Casimir bounds for spins 1/2 on a 16-site fragment of the honeycomb lattice

All 16 sites have spin s = 1/2. H = Σ J Sᵢ·Sⱼ over 16 bonds:
J = 3 on 1–2, 2–3, 3–6, 4–5, 6–8, 8–10, 10–13, 12–13, 12–16, 14–15
J = 2 on 4–7, 6–7, 7–9, 9–11, 10–11, 11–14
Bound E₀, the lowest of its 65,536 energies, by splitting H into solvable pieces.

Bounds are rounded outwards (lower ones down, upper ones up). Gaps, the slack and its shares come from the printed numbers.

If H is a sum of pieces, E₀ is at least the sum of their lowest eigenvalues. S(A) sums the spins on the sites A, so S(A)² = Σ s(s+1) + 2Σ Sᵢ·Sⱼ. Two such spins of sizes a and b, coupled to c (written a ⊗ b → c), have S(A)·S(B) = [c(c+1) − a(a+1) − b(b+1)]/2. Images are under (1 16)(2 12)(3 13)(4 14)(5 15)(6 10)(7 11).

Minimizing each bond, E₀ ≥ −10×3×(1/2)×(1/2 + 1) − 6×2×(1/2)×(1/2 + 1) = −31.5. That would need S₆·S(3,7,8) = −3×0.75 = −2.25, below its minimum −1.25.

A star is a site with some of its neighbours. A linear program shares the couplings among stars:
  2 S₆·S(3,7,8) ≥ −2×(1/2)×(3/2 + 1) = −2.5; likewise S₁₀·S(8,11,13)
  3 S₂·S(1,3) ≥ −3×(1/2)×(1 + 1) = −3; likewise S₁₂·S(13,16)
  2 S₄·S(5,7) ≥ −2×(1/2)×(1 + 1) = −2; likewise S₁₄·S(11,15)
  S₆·S(3,8) ≥ −(1/2)×(1 + 1) = −1; likewise S₁₀·S(8,13)
  2 S₉·S(7,11) ≥ −2×(1/2)×(1 + 1) = −2
  S₄·S₅ ≥ −(1/2)×(1/2 + 1) = −0.75; likewise S₁₄·S₁₅
Pairs in several pieces get their full J: 2 + 1 = 3 on 3–6, 4–5, 6–8 (and pairs equivalent by symmetry). So E₀ ≥ −2×2.5 − 2×3 − 2×2 − 2×1 − 2 − 2×0.75 = −20.5.

Any state's mean energy bounds E₀ from above. A collinear state with 2, 4, 6, 9, 10, 12, 14 down satisfies every bond and gives −10×0.75 − 6×0.5 = −10.5. In a coupled state Sᵢ acts as gᵢS(A) (projection theorem), with g = 1 at first. Joining A to B adds the energy K times the product S(A)·S(B), where K = Σ J gᵢgⱼ over the bonds between them:
  Align S(1,3) to 1: g = 1/2.
  Align S(7,11) to 1: g = 1/2.
  Align S(13,16) to 1: g = 1/2.
  S₁₄ with S₁₅, 1/2 ⊗ 1/2 → 0: product (0 − 0.75 − 0.75)/2 = −0.75, K = 3, energy −2.25.
  S(7,11) with S₉, 1 ⊗ 1/2 → 1/2: product (0.75 − 2 − 0.75)/2 = −1, K = 2×2×(1/2) = 2, energy −2; g scales by (2 − 1)/0.75 = 4/3 and −1/3.
  S₁₂ with S(13,16), 1/2 ⊗ 1 → 1/2: product (0.75 − 0.75 − 2)/2 = −1, K = 2×3×(1/2) = 3, energy −3; g scales by (0.75 − 1)/0.75 = −1/3 and 4/3.
  S(7,9,11) with S₈, 1/2 ⊗ 1/2 → 1: product (2 − 0.75 − 0.75)/2 = 0.25, K = 0, energy 0; g scales by 1/2 and 1/2.
  S(1,3) with S₂, 1 ⊗ 1/2 → 1/2: product (0.75 − 2 − 0.75)/2 = −1, K = 2×3×(1/2) = 3, energy −3; g scales by (2 − 1)/0.75 = 4/3 and −1/3.
  S₄ with S₅, 1/2 ⊗ 1/2 → 0: product (0 − 0.75 − 0.75)/2 = −0.75, K = 3, energy −2.25.
  S(7,8,9,11) with S(12,13,16), 1 ⊗ 1/2 → 3/2: product (3.75 − 2 − 0.75)/2 = 0.5, K = 0, energy 0; g scales by (2 + 0.5)/3.75 = 2/3 and 1/3.
  S(7,8,9,11,12,13,16) with S₁₀, 3/2 ⊗ 1/2 → 1: product (2 − 3.75 − 0.75)/2 = −1.25, K = 3×(1/3) + 2×(2/9) + 3×(2/9) = 19/9, energy −95/36; g scales by (3.75 − 1.25)/2 = 5/4 and −1/4.
  S(1,2,3) with S(7…13,16), 1/2 ⊗ 1 → 3/2: product (3.75 − 0.75 − 2)/2 = 0.5, K = 0, energy 0; g scales by (0.75 + 0.5)/3.75 = 1/3 and 2/3.
  S(1,2,3,7…13,16) with S₆, 3/2 ⊗ 1/2 → 1: product (2 − 3.75 − 0.75)/2 = −1.25, K = 3×(2/9) + 2×(5/27) + 3×(5/18) = 101/54, energy −505/216.
So E₀ ≤ −2×2.25 − 2 − 2×3 − 95/36 − 505/216 = −3775/216, with S = 1 carried by S(1,2,3,6…13,16).

method | certified E₀ | relative gap to −18.797
16 bonds | ≥ −31.500 | 68%
+ 24 stars | ≥ −20.500 | 9.1%
+ mixtures of S(A)², S(B)², S(A)·S(B) on pairs, ≤ 6 connected sites, stars or bicliques (0.1 s) | ≥ −20.500 | 9.1%
SDP, ⟨O†O⟩ ≥ 0 for O linear in the spins (64 moments, <0.1 s) | ≥ −31.501 | 68%
SDP, O quadratic (2829 moments, 7 s) | ≥ −18.900 | 0.55%
collinear | ≤ −10.500 | 44%
coupled | ≤ −17.476 | 7.0%
matrix-product state (80 multiplets kept, S = 1, 0.7 s) | ≤ −18.797 | 0

Uncertified ⟨Sᵢ·Sⱼ⟩, averaged over images, in the matrix-product state (coupled state in brackets): −0.608 (−0.500) on 1–2, −0.352 (−0.500) on 2–3, −0.439 (−0.278) on 3–6, −0.695 (−0.750) on 4–5, −0.214 (0.000) on 4–7, −0.272 (−0.255) on 6–7, −0.408 (−0.382) on 6–8, −0.460 (−0.500) on 7–9. The last split's slack, −18.797 + 20.5 = 1.703, divides among its pieces by how far their means in that state (from unrounded correlations) exceed their minima:
piece | mean | minimum | share with images
2 S₆·S(3,7,8) | −2.24 | −2.5 | 31%
2 S₄·S(5,7) | −1.818 | −2 | 21%
S₆·S(3,8) | −0.847 | −1 | 18%
3 S₂·S(1,3) | −2.88 | −3 | 14%
2 S₉·S(7,11) | −1.84 | −2 | 9%
S₄·S₅ | −0.695 | −0.75 | 6%
Rounding makes the shares total 99%.